A renormalized lower bound for the domain-wall-conserving Ising chain

Each site n ∈ ℤ has a spin ½, with Pauli matrices Xₙ, Yₙ, Zₙ, and

H = Σₙ [−Zₙ + XₙZₙ₊₁Xₙ₊₂ + 0.75 XₙXₙ₊₁ − 0.5 Xₙ].

Bound the ground-state energy per site, e, by consistent marginals that a matrix-product tensor compresses.

Bounds are rounded outwards (lower ones down, upper ones up). Gaps come from the printed numbers.

Take the matrix-product state with A(↑) = [[6, 8], [−8, 6]] and A(↓) = [[7, 0], [0, −6]]. On the entries 11, 12, 22 of a symmetric M, its transfer map M → ΣAMAᵀ is [[85, 96, 64], [−48, −70, 48], [64, −96, 72]], with leading eigenvalue 142.75. Contracting with the left and right fixed points [[0.519, 0.009], [0.009, 0.481]] and [[0.519, −0.009], [−0.009, 0.481]] (shown rounded) gives ⟨Zₙ⟩ = 0.3973, ⟨XₙZₙ₊₁Xₙ₊₂⟩ = −0.7391, ⟨XₙXₙ₊₁⟩ = −0.2329 and ⟨Xₙ⟩ = 0.0584, so e ≤ −1.3402. Bond dimension χ = 48 gives e ≤ −1.3793. The best product state found has −1.1646, which puts the correlation energy at about 0.2147. Gaps to −1.3793, in brackets below, are fractions of that.

Minimizing the energy over density matrices of a window whose left and right marginals agree gives e ≥ −1.594 on 3 sites (100%), −1.458 on 4 (37%), −1.456 on 5 (36%), −1.422 on 6 (20%) and −1.412 on 7 (15%), the last in 2 s.

Beyond six sites, keep only ω = (1⊗W⊗1)ρ(1⊗W⊗1)ᵀ, of side 4χ², where W sends the inner spins to the product of their matrices: ↑↑ → [[−28, 96], [−96, −28]], ↑↓ → [[42, −48], [−56, −36]], ↓↑ → [[42, 56], [48, −36]], ↓↓ → [[49, 0], [0, 36]], and so on. If R and L multiply in one more spin's matrix on the right and on the left, the next length's ω′ ⪰ 0 has tr_right ω′ = (1⊗R)ω(1⊗R)ᵀ and tr_left ω′ = (L⊗1)ω(L⊗1)ᵀ. The true state meets all these conditions whatever the tensor, so each entry below is a lower bound on e. A column ends when it stalls, closes the gap or reaches a preset length.

sites | side of ρ | the tensor above | a χ = 3 tensor with energy −1.352 | a χ = 4 tensor with energy −1.3735
8 | 256 | −1.408 (13%), 0.2 s | −1.408 (13%), 0.4 s | −1.407 (13%), 3 s
12 | 4096 | −1.397 (8.2%), 0.2 s | −1.392 (5.9%), 1 s | −1.391 (5.4%), 8 s
16 | 65536 | −1.394 (6.8%), 0.3 s | −1.3884 (4.2%), 2 s | −1.3868 (3.5%), 14 s
24 | 2²⁴ | −1.393 (6.4%), 0.4 s | −1.3861 (3.2%), 3 s | −1.3831 (1.8%), 30 s
32 | 2³² | −1.393 (6.4%), 0.6 s | −1.3857 (3.0%), 4 s | not run

Compression leaves a gap of 0.0038 at best in this table, 8.6 times smaller than the 0.0327 of seven full sites. A random χ = 2 tensor gives −1.412 (15%) on 12 sites. Altogether −1.3831 ≤ e ≤ −1.3793. The lower bound comes from the table's entry for 24 sites and χ = 4, and the upper from the state with χ = 48, by separate certificates that are not printed.

uncertified mean | optimum on 24 sites, χ = 4 | a trial state of large χ
Zₙ | 0.5885 | 0.5845
XₙZₙ₊₁Xₙ₊₂ | −0.5881 | −0.5886
XₙXₙ₊₁ | −0.2342 | −0.2335
Xₙ | 0.0616 | 0.0621